Boundary terms in a cluster bound for the Hubbard model on a chain with four-rings and four sites per cell at n = 1

Spin-½ electrons move on an infinite one-dimensional lattice with sites A, B, C and D in each cell. Each cell's bonds, with the far end's cell offset in brackets, are of two types:
  α: A–C
  β: B–C, C–D, C–B(1), C–D(1)
Coordination numbers are 1 for A, 2 for B and D, and 5 for C.

  H = −Σ_bonds t T_ij + Σ_sites (U/2) q_i²,

with T_ij = Σ_σ (c†_iσ c_jσ + h.c.) and q_i = n_i − 1. Here t = 1 and U = 4. There is n = 1 electron per site, and e is the ground-state energy per site.

Take the cluster A0 B0 C0 B1 C1 D1, with sites numbered 1 to 6 in that order. Sites are named by position, so B1 is site B of cell 1. Which equalities between the means of equivalent operators raise its lower bound on e most, once the weights of H's own terms are optimized?

Bounds are rounded outwards (lower ones down, upper ones up). Gaps and percentages come from the printed numbers.

Averaging a ground state over the lattice's symmetries keeps its energy and gives equivalent terms equal means. The equivalent sites are B ~ D. So if a cluster operator h has the same total coefficient, for each type of term, as one cell of H, then 4e = ⟨h⟩, which is at least the lowest level λ of h over all sectors of particle number and Sᶻ. Particle–hole symmetry makes a chemical potential unnecessary. A cluster's means refer to the lowest state of h, or to a mixture if there are several. The cluster has the bonds α 13, β 23 34 36 45 56. Equal weights give
  h = −T_13 − 0.8(T_23 + T_34 + T_36 + T_45 + T_56) + 2 q_1² + (4/3)(q_2² + q_4² + q_6²) + (q_3² + q_5²),
and e ≥ −0.7498. The largest sector has 400 states. Some of the means that should agree are (uncertified)
  q_2² 0.129, q_4² 0.188, q_6² 0.188;
  q_3² 0.316, q_5² 0.257;
  T_23 0.963, T_34 0.594, T_36 0.594, T_45 1.060, T_56 1.060.
The optimized weights round to
  h = −T_13 − 0.65 T_23 − 2.38(T_34 + T_36)/2 − 0.97(T_45 + T_56)/2 + 2 q_1² + 0.49 q_2² + 3.51(q_4² + q_6²)/2 + 2.25 q_3² − 0.25 q_5².
With 0, 1, 2, … electrons the lowest levels are about 8.00, 3.89, 0.73, −0.98, −2.15, −2.66, −2.717, −2.66, −2.15, −0.98, 0.73, 3.89, 8.00. The proved minimum gives e ≥ −2.7169/4 ≥ −0.6793.

Upper bounds come from trial states. Uncorrelated sites, filled at random so as to minimize just the on-site terms, have energy 0. A Hartree–Fock state (local spins up to 0.45, a net spin of 0.25 per site) gives e ≤ −0.5226. Matrix-product states of bond dimension 16, 40 and 100 give e ≤ −0.5640, −0.5644 and −0.5645, the last with Sᶻ = 1 per cell. A gap is the distance from a lower bound to −0.5645, relative to the energy 0.5645 gained over the uncorrelated sites.

If operators F and G are equivalent in the lattice, a multiple of F − G may be added to h, and the best one forces ⟨F⟩ = ⟨G⟩. We write S_i for the spin at i, X_ij = Σ_σ (c†_iσ c_jσ + h.c.)(n_i,−σ − ½), Y_ij = Σ_σ (c†_iσ c_jσ + h.c.)(n_i,−σ − n_j,−σ)², S_ij = ½ c†_i σ c_j + h.c. (σ being the Pauli matrices) and R_kij = c†_k↑ c†_k↓ (c_i↓ c_j↑ + c_j↓ c_i↑) + h.c. For the five types of operator whose means disagree most, among simple ones on up to three orbitals, imposing just the most violated relation gives
  S_5·S_46 − S_3·S_46, with mean 0.114: e ≥ −0.6744;
  Y_56 − Y_23, with mean 0.088: e ≥ −0.6744;
  X_21 − X_61, with mean 0.072: e ≥ −0.6743;
  S_2·S_3 − S_4·S_5, with mean 0.053: e ≥ −0.6778;
  X_12 − X_16, with mean 0.051: e ≥ −0.6760.
Each step below makes such trials and keeps the best, reoptimizing all coefficients. An arrow is a translation, and ~ another symmetry.
step | F | G | their sites | ⟨F⟩, ⟨G⟩ before | both after | lower bound | its rise as a share of the starting gap
1 | X_21 | X_61 | B0 A0 ~ D1 A0 | 0.120, 0.048 | 0.072 | −0.6743 | 4.4%
2 | Y_56 | Y_23 | C1 D1 ~ B0 C0 | 0.716, 0.627 | 0.653 | −0.6694 | 4.3%
3 | Y_45 | Y_36 | B1 C1 ~ C0 D1 | 0.697, 0.638 | 0.660 | −0.6673 | 1.8%
4 | R_316 | R_312 | C0 A0 D1 ~ C0 A0 B0 | 0.146, 0.125 | 0.136 | −0.6659 | 1.2%
5 | X_12 | X_16 | A0 B0 ~ A0 D1 | 0.108, 0.070 | 0.086 | −0.6647 | 1.0%
6 | X_53 | X_35 | C1 C0 ~ C0 C1 | 0.068, 0.044 | 0.051 | −0.6643 | 0.3%
7 | S_3·S_4 | S_5·S_6 | C0 B1 ~ C1 D1 | −0.198, −0.228 | −0.209 | −0.6635 | 0.7%
8 | q_3 T_12 | q_3 T_16 | C0 A0 B0 ~ C0 A0 D1 | −0.126, −0.144 | −0.135 | −0.6627 | 0.7%
9 | S_3·S_6 | S_4·S_5 | C0 D1 ~ B1 C1 | −0.207, −0.227 | −0.212 | −0.6624 | 0.3%

At step 4 the largest mismatch, 0.037 between S_3·S_6 and S_2·S_3, would have gained 0.0007, against 0.0014 for the one kept.

Optimizing the weights of H's terms imposes 7 relations and gives −0.6793. Whole families, with P_ij = c†_i↑ c†_i↓ c_j↓ c_j↑ + h.c., add to that:
family | more relations | lower bound | share of that gap closed
+ q_k² S_i·S_j | 22 | −0.6681 | 10%
+ Y_ij | 4 | −0.6717 | 6.6%
+ X_ij | 8 | −0.6728 | 5.7%
+ S_k·S_ij | 8 | −0.6731 | 5.4%
+ S_i·S_j | 6 | −0.6743 | 4.4%
+ q_i² q_j² | 6 | −0.6749 | 3.8%
+ q_k² T_ij | 14 | −0.6755 | 3.3%
+ R_kij | 8 | −0.6755 | 3.3%
+ P_ij | 6 | −0.6759 | 3.0%
+ q_i q_j | 6 | −0.6762 | 2.7%
+ q_k T_ij | 8 | −0.6763 | 2.6%
+ the families on up to two orbitals together | 36 | −0.6617 | 15%
+ the families on up to three orbitals together | 96 | −0.6552 | 21%
The first eight families' largest mismatches at the optimized weights are q_2² S_1·S_3 −0.002 against q_4² S_1·S_3 −0.028; Y_56 0.721 against Y_23 0.633; X_21 0.120 against X_61 0.048; S_5·S_46 −0.00006 against S_3·S_46 −0.114; S_2·S_3 −0.200 against S_4·S_5 −0.253; q_5² q_6² 0.102 against q_2² q_3² 0.088; q_4² T_13 0.142 against q_2² T_13 0.095; R_546 0.164 against R_346 0.145.
The last row took 11 s from a warm start, and the nine chosen relations reach 70% of its gain over their starting point.

The gap 0.0907 of the best bound splits among the terms of H by the difference of their uncertified means:
term | coefficient per site | mean in the bound | in the best trial state | part of the gap
q_i² on A | 0.5 | 0.0894 | 0.1010 | 0.006
q_i² on B and D | 1 | 0.1850 | 0.1382 | −0.047
q_i² on C | 0.5 | 0.2943 | 0.2928 | −0.001
T_ij on α bonds | −0.25 | 0.7944 | 0.8633 | −0.017
T_ij on β bonds | −1 | 0.8334 | 0.6837 | 0.150

Result: −0.6552 ≤ e ≤ −0.5645, a gap of 16%. The lower bound comes from adding the families on up to three orbitals together, by a separate certificate that is not shown. The best mean-field energy found, −0.5226, is too high by 0.0419 to 0.1326.